Energy bounds for the spin-1 Heisenberg chain with bonds from the substitution A → AB, B → BABB

An infinite chain has spins Sₙ of length 1 (ħ = 1). A bond of type A adds 0.25 Sₙ·Sₙ₊₁ to H, and one of type B adds Sₙ·Sₙ₊₁. Each site adds (Sᶻₙ)². The letters are those of the infinite word that A → AB, B → BABB generates. Bound the ground-state energy per site, e.

Bounds are rounded outwards (lower ones down, upper ones up). Gaps come from the printed bounds.

The word begins ABBABBBABBABBABBBABBBABB. The letter counts transform by [[1, 1], [1, 3]], with leading eigenvalue 2 + √2, so A and B have frequencies (2 − √2)/2 and √2/2. Counting longer words in the substituted ones gives theirs likewise. Share each term equally among the windows of three spins that hold it. H is the sum of the windows' operators, so e is at least the mean of their lowest levels.

bonds | frequency | operator | lowest level
AB | (2 − √2)/2 | 0.125 S₁·S₂ + 0.5 S₂·S₃ + (1/3) (Sᶻ₁)² + (1/3) (Sᶻ₂)² + (1/3) (Sᶻ₃)² | −0.6603
BA | (2 − √2)/2 | 0.5 S₁·S₂ + 0.125 S₂·S₃ + (1/3) (Sᶻ₁)² + (1/3) (Sᶻ₂)² + (1/3) (Sᶻ₃)² | −0.6603
BB | −1 + √2 | 0.5 S₁·S₂ + 0.5 S₂·S₃ + (1/3) (Sᶻ₁)² + (1/3) (Sᶻ₂)² + (1/3) (Sᶻ₃)² | −1.0631

So e ≥ −0.8272.

On four spins equal shares give −0.7706. Shares may depend on the word, if they still add up along the chain. These optimized and rounded ones do better:

bonds | frequency | operator | lowest level
ABB | (2 − √2)/2 | 0.1 S₁·S₂ + 0.7 S₂·S₃ + 0.3 S₃·S₄ + 0.9 (Sᶻ₂)² + 0.5 (Sᶻ₃)² + 0.1 (Sᶻ₄)² | −0.93957
BAB | (2 − √2)/2 | 0 | 0
BBA | (2 − √2)/2 | 0.3 S₁·S₂ + 0.7 S₂·S₃ + 0.15 S₃·S₄ + 0.1 (Sᶻ₁)² + 0.5 (Sᶻ₂)² + 0.9 (Sᶻ₃)² | −0.98428
BBB | (−4 + 3√2)/2 | 0.3 S₁·S₂ + 0.4 S₂·S₃ + 0.3 S₃·S₄ + 0.1 (Sᶻ₁)² + 0.4 (Sᶻ₂)² + 0.4 (Sᶻ₃)² + 0.1 (Sᶻ₄)² | −0.96688

So e ≥ −0.6808.

From above, cut the chain into blocks in symmetrized ground states, so that cut bonds average to zero. For example, open blocks have ground energies −0.069 for A, −1.000 for B, −1.839 for ABB, −2.043 for BAB and −2.641 for BBB. Optimized cuts give e ≤ −0.420 for blocks of up to 2 spins, −0.625 for 4, −0.630 for 6, −0.633 for 8 and −0.636 for 10. With up to six, the main blocks are BBABB (52% of the spins) and BBB (48%). After 5 substitutions A and B become blocks of 232 and 560 spins that tile the chain with the frequencies of A and B. On them, matrix-product states of bond dimension 16 have energies of at most −148.09 and −358.81, so the mean energy over the mean length gives e ≤ −0.640.

In the optimized lower bounds below, each window may pass to the next any operator on their common spins, which can beat the shares printed above. A gap is the distance to −0.640, as a fraction of that bound's depth below the infinite-temperature energy of 2/3.

spins | words | equal shares | gap | optimized | gap | time
3 | 3 | −0.8272 | 14% | −0.736 | 7.3% | 0.3 s
4 | 4 | −0.7706 | 10% | −0.676 | 2.8% | 0.8 s
5 | 5 | −0.740 | 7.7% | −0.655 | 1.1% | 6 s

Hence −0.655 ≤ e ≤ −0.640. The lower bound comes from the optimized windows of five spins in this table, by a separate certificate that is not printed.